Quantum Max Cut on a 4-regular graph with 9 vertices and 18 edges

On 9 qubits, hᵢⱼ = (1 − SWAPᵢⱼ)/2 projects on a singlet. Bound the top eigenvalue λ of Σ hᵢⱼ over the 18 edges 1–2, 1–3, 1–8, 1–9, 2–3, 2–6, 2–9, 3–4, 3–5, 4–5, 4–6, 4–7, 5–6, 5–8, 6–7, 7–8, 7–9, 8–9.

Bounds are rounded outwards (lower ones down, upper ones up). Percentages come from the printed bounds, and the share of λ that the matching achieves is rounded down.

Any state's score bounds λ from below. A maximum cut, {1,2,4,5,7} | {3,6,8,9}, misses 1–2, 4–5, 4–7, 8–9, and scores 14/2 as a product state. Singlets on the matching 1–9, 2–6, 3–5, 4–7 leave 1/4 on the other edges, and score 4 + 14/4 = 7.5.

From above, a star of d edges has Σh ≤ (d+1)/2, so the positive parts of 2⟨h⟩ − 1 form a fractional matching. Its dual, yᵢ + yⱼ ≥ 1 with y = 1/2 on every vertex, gives λ ≤ (18 + 4.5)/2 = 11.25.

Squares of Hermitian operators are nonnegative, and expand by h² = h and {hᵢⱼ, hᵢₖ} = (hᵢⱼ + hᵢₖ − hⱼₖ)/2. Images are under (1 9)(2 8)(3 7)(5 6).
  (10 − 4(h₁₂ + h₁₈) − 5(h₁₃ + h₁₉))² = 100 − 36(h₁₂ + h₁₈) − 42.5(h₁₃ + h₁₉) − 10(h₂₃ + h₂₉ + h₃₈ + h₈₉) − 8h₂₈ − 12.5h₃₉, weight 7, 2 images
  (8 − 3(h₁₂ + h₂₃) − 4(h₂₆ + h₂₉))² = 64 − 22.5(h₁₂ + h₂₃) − 28(h₂₆ + h₂₉) − 4.5h₁₃ − 6(h₁₆ + h₁₉ + h₃₆ + h₃₉) − 8h₆₉, weight 17, 2 images
  (8 − 4(h₁₃ + h₃₄) − 3h₂₃ − 2h₃₅)² = 64 − 30(h₁₃ + h₃₄) − 24h₂₃ − 17h₃₅ − 6(h₁₂ + h₂₄) − 8h₁₄ − 4(h₁₅ + h₄₅) − 3h₂₅, weight 14, 2 images
  (7 − 3(h₂₆ + h₄₆) − 4h₅₆ − 2h₆₇)² = 49 − 19.5(h₂₆ + h₄₆) − 24h₅₆ − 14h₆₇ − 4.5h₂₄ − 6(h₂₅ + h₄₅) − 3(h₂₇ + h₄₇) − 4h₅₇, weight 16, 2 images
  (3 − 2(h₃₄ + h₃₅ + h₄₅))² = 9 − 6(h₃₄ + h₃₅ + h₄₅), weight 55, 2 images
The weighted sum is ≥ 0, with constant 2×7×100 + 2×17×64 + 2×14×64 + 2×16×49 + 2×55×9 = 7926. Dropping non-edges, each coefficient of −h should reach 794:
  1–2, 8–9: 7×36 + 7×10 + 17×22.5 + 14×6 = 788.5, short by 5.5 each
  1–3, 7–9: 7×42.5 + 17×4.5 + 14×30 = 794
  1–8, 2–9: 7×36 + 7×10 + 17×28 = 798
  1–9: 2×7×42.5 + 2×17×6 = 799
  2–3, 7–8: 7×10 + 17×22.5 + 14×24 = 788.5, short by 5.5 each
  2–6, 5–8: 17×28 + 16×19.5 = 788, short by 6 each
  3–4, 4–7: 14×30 + 16×3 + 55×6 = 798
  3–5, 6–7: 14×17 + 16×14 + 55×6 = 792, short by 2 each
  4–5, 4–6: 14×4 + 16×6 + 16×19.5 + 55×6 = 794
  5–6: 2×16×24 = 768, short by 26
Since h ≤ 1, λ ≤ (7926 + 64)/794 < 10.0630.

Diagonalization certifies 9.06122 ≤ λ ≤ 9.06123. Measured from the lower end, the stars are 24% off and these squares 11%. At level k of a hierarchy, a semidefinite program finds the best sum of squares of degree-k polynomials in Paulis or swaps:
  Pauli level 1 (20 moments): λ ≤ 12.4803, 38% off
  swap level 1 (218 moments): λ ≤ 9.3786, 3.5% off
  Pauli level 2 (218 moments, 0.1 s): λ ≤ 9.2318, 1.9% off
  swap level 1 plus products of two edges (891 moments, 2 s): λ ≤ 9.06123, <0.001% off

Uncertified ⟨h⟩ at swap level 1 (in brackets, the top eigenstate), for one edge of each symmetry class: 0.19 (0.08) on 1–2, 0.62 (0.66) on 1–3, 0.64 (0.64) on 1–8, 0.58 (0.61) on 1–9, 0.56 (0.60) on 2–3, 0.68 (0.66) on 2–6, 0.50 (0.36) on 3–4, 0.54 (0.62) on 3–5, 0.39 (0.31) on 4–5, 0.58 (0.61) on 5–6. The relaxation puts 12.286 on the 36 pairs within {1…9}, where a total spin ≥ 1/2 allows (9 − 1)(9 + 3)/8 = 12. That constraint alone gives 9.2299, closing 47% of the gap.

Total spin 9/2 scores 0. For each lower total spin S, the top eigenvalue, and its bound from swap level 1 with ⟨hS²⟩ = S(S+1)⟨h⟩ imposed:
  S = 7/2, irrep [8,1], dimension 9 − 1 = 8: x/2 ≈ 3.298, where x⁴ − 18x³ + 117x² − 325x + 326 = 0; bound 3.364
  S = 5/2, irrep [7,2], dimension 36 − 9 = 27: 6.052; bound 6.175
  S = 3/2, irrep [6,3], dimension 84 − 36 = 48: 7.922; bound 8.114
  S = 1/2, irrep [5,4], dimension 126 − 84 = 42: 9.061; bound 9.228
Only S = 1/2 has a bound reaching λ.

By the printed squares alone, the matching achieves 7.5/10.0630 ≥ 74.5% of λ.